14 spin-polarized electrons on Haldane's sphere at 2l = 21 with Coulomb repulsion in the n = 2 level

N = 14 spin-polarized electrons share the 22 orbitals of one Landau level on a sphere, a finite shell with l = 21/2. That is the value 2l = (3/2) N of the conjugate Laughlin ν = 2/3 state. With n_m the number of pairs of angular momentum 2l − m (m odd), and Haldane's pseudopotentials V_m as coefficients,
H = 0.4402 n₁ + 0.4031 n₃ + 0.3443 n₅ + 0.2782 n₇ + 0.2461 n₉ + 0.2265 n₁₁ + 0.2136 n₁₃ + 0.2048 n₁₅ + 0.1991 n₁₇ + 0.1957 n₁₉ + 0.1943 n₂₁.
These are the rounded values for 1/r (in units of e²/εℓ) in the n = 2 Landau level, with r the chord in magnetic lengths ℓ and radius √(17/2). There is no neutralizing background. Bound the ground-state energy E.

Bounds are rounded outwards (lower ones down, upper ones up), and the certificate's constant down. Gaps come from the printed numbers, and the shares of the excess are rounded to sum to 100%.

The 11 numbers n_m ≥ 0 sum to 91. Spread evenly over the pair states they give 28.584, the mean energy of all 319,770 states. The occupations 1111000000111111111100 of the L_z orbitals give E ≤ 28.105. An unrestricted determinant (70 ms) gives E ≤ 28.056. The best vector in 8,512 occupation states (1 s) gives E ≤ 27.991. Gaps to the best upper bound are given as shares of the 0.593 gained below that mean.

Minimizing ⟨H⟩ over mean n_m, under conditions that every state obeys, bounds E from below. The rank-k density multipole has the square G_k = 14 + 2 Σ R_k(m) n_m ≥ 0, where the 6j symbol in R_k(m) = 22(−1)^m{21/2 21/2 21−m; 21/2 21/2 k} makes it a polynomial in x = (21 − m)(22 − m)/241.5 − 1: R₁ = x, R₂ = (483 x² + 2 x − 161)/320. The eight holes form h_m = n_m − (3/11) w_m ≥ 0 pairs in a channel of w_m states, so n₁ ≥ 123/11, n₃ ≥ 111/11, n₅ ≥ 9 and so on.
With G₁ alone, the minimum 26.223 has n₁ = 5.6 and n₇ = 85.4, where R₁ ≈ 0.739, −0.130 and G₁ = 0. Dually, with rounded multipliers, every V_m ≥ 0.3025 + 0.1863 R₁, and Σ R_k n_m ≥ −7, so E ≥ 91·0.3025 − 7·0.1863 ≥ 26.223.
With G₁ and G₂ alone, the minimum 27.130 has n₁ ≈ 25.49, n₉ ≈ 61.41 and n₂₁ ≈ 4.10, where R₂ ≈ 0.326, −0.316, 1.000 and G₁ = G₂ = 0. Dually, again with rounded multipliers, every V_m ≥ 0.3129 + 0.1558 R₁ + 0.0371 R₂, so E ≥ 91·0.3129 − 7·0.1929 ≥ 27.123.
With G₁, …, G₅ alone, the minimum 27.424 has n₁ ≈ 21.73, n₅ ≈ 4.68, n₇ ≈ 37.93 and n₁₃ ≈ 26.66, where R₅ ≈ −0.468, 0.260, −0.205, 0.365 and G₁ = G₂ = G₅ = 0.
With G₁, …, G₆ alone, the minimum 27.698 has n₁ ≈ 16.39, n₃ ≈ 12.82, n₇ ≈ 31.35, n₁₁ ≈ 10.41, n₁₃ ≈ 17.93 and n₂₁ ≈ 2.10, where R₆ ≈ −0.432, 0.356, −0.253, 0.308, −0.103, 1.000 and G₁ = G₂ = G₄ = G₅ = G₆ = 0.
Each row gives the bound, and the multipole that its minimum violates most, both from unrounded n_m.
conditions | E ≥ | gap | worst multipole | time
G_k, k ≤ 1 | 26.223 | 298% | G₂ = −64 | <1 ms
G_k, k ≤ 2 | 27.130 | 145% | G₅ = −60 | <1 ms
G_k, k ≤ 3 | 27.130 | 145% | G₅ = −60 | <1 ms
G_k, k ≤ 4 | 27.130 | 145% | G₅ = −60 | <1 ms
G_k, k ≤ 5 | 27.424 | 96% | G₆ = −31 | <1 ms
G_k, k ≤ 6 | 27.698 | 49% | G₉ = −16 | 1 ms
G_k, k ≤ 8 | 27.698 | 49% | G₉ = −16 | 2 ms
G_k, k ≤ 10 | 27.745 | 41% | G₁₉ = −4.0 | 3 ms
G_k, k ≤ 12 | 27.745 | 41% | G₁₉ = −4.0 | 3 ms
G_k, k ≤ 16 | 27.748 | 41% | G₁₉ = −3.2 | 3 ms
G_k, k ≤ 20 | 27.760 | 39% | all ≥ 0 | 5 ms
all G_k, holes | 27.828 | 27% | all ≥ 0 | 7 ms
Onsager's choice, subtracting the potential's own multipole expansion, gives 26.965 (gap 173%).

A rounded certificate for the full linear program subtracts
0.08034 G₁ + 0.01531 G₂ + 0.00468 G₅ + 0.00017 G₁₅ + 0.02572 h₃ + 0.02043 h₅ + 0.00214 h₁₅ + 0.00803 h₁₇ + 0.01411 h₁₉ + 0.01823 h₂₁
from H, leaving the constant −0.91209 and pair energies ≥ 0.31582. So E ≥ 91·0.31582 − 0.91209 ≥ 27.827. The best trial state's excess of 0.164 over that sits, by unrounded values, in h₅ (45%), h₃ (24%), G₂ (13%) and G₅ (10%), with the other 8% in smaller terms. The unrounded certificate, which isn't printed, proves the stronger 27.828.

For cubic O, O†O + OO† has no three-body part, so it constrains the n_m too. Its positivity for O = a†a†a† (T1: 27 blocks up to 4×4, 30 ms) gives 27.838 (gap 26%). Adding O = a†a†a (T2: 31 blocks up to 11×11, 70 ms) gives 27.928 (gap 11%). In all, 27.928 ≤ E ≤ 27.991, with the lower bound from the run with T2, whose own certificate isn't printed.

The mean n_m for m ≤ 19 at each optimum, and the structure factor from all the unrounded n_m (uncertified):
m | x | spread evenly | linear program | + T1, T2 | best trial
1 | 0.74 | 16.15 | 16.28 | 15.72 | 15.32
3 | 0.42 | 14.58 | 10.09 | 11.18 | 11.62
5 | 0.13 | 13.00 | 9.00 | 11.05 | 12.53
7 | −0.13 | 11.42 | 20.03 | 15.22 | 12.97
9 | −0.35 | 9.85 | 8.59 | 11.01 | 12.23
11 | −0.54 | 8.27 | 10.58 | 10.40 | 9.60
13 | −0.70 | 6.70 | 8.79 | 7.47 | 7.11
15 | −0.83 | 5.12 | 3.55 | 4.73 | 5.04
17 | −0.92 | 3.55 | 2.45 | 2.58 | 2.90
19 | −0.98 | 1.97 | 1.36 | 1.36 | 1.42
G_k/14 for k = 1, …, 12, linear program: 0, 0, 1.34, 0.38, 0, 0.02, 0.43, 0.93, 0.22, 0.03, 0.83, 1.00.
+ T1, T2: 0.00, 0.07, 1.16, 0.31, 0.16, 0.24, 0.42, 0.58, 0.39, 0.36, 0.58, 0.70.
Best trial: 0.004, 0.10, 1.01, 0.35, 0.26, 0.32, 0.42, 0.43, 0.48, 0.54, 0.49, 0.48.

Adding ⟨H⟩ ≤ 27.991 and extremizing each quantity proves that every ground state has 14.28 ≤ ⟨n₁⟩ ≤ 16.73, 10.09 ≤ ⟨n₃⟩ ≤ 14.13, 10.51 ≤ ⟨G₃⟩ ≤ 16.61 and G₁ ≤ 0.757. As L(L + 1) = 120.75 G₁, its angular momentum is L ≤ 9, out of a possible 56.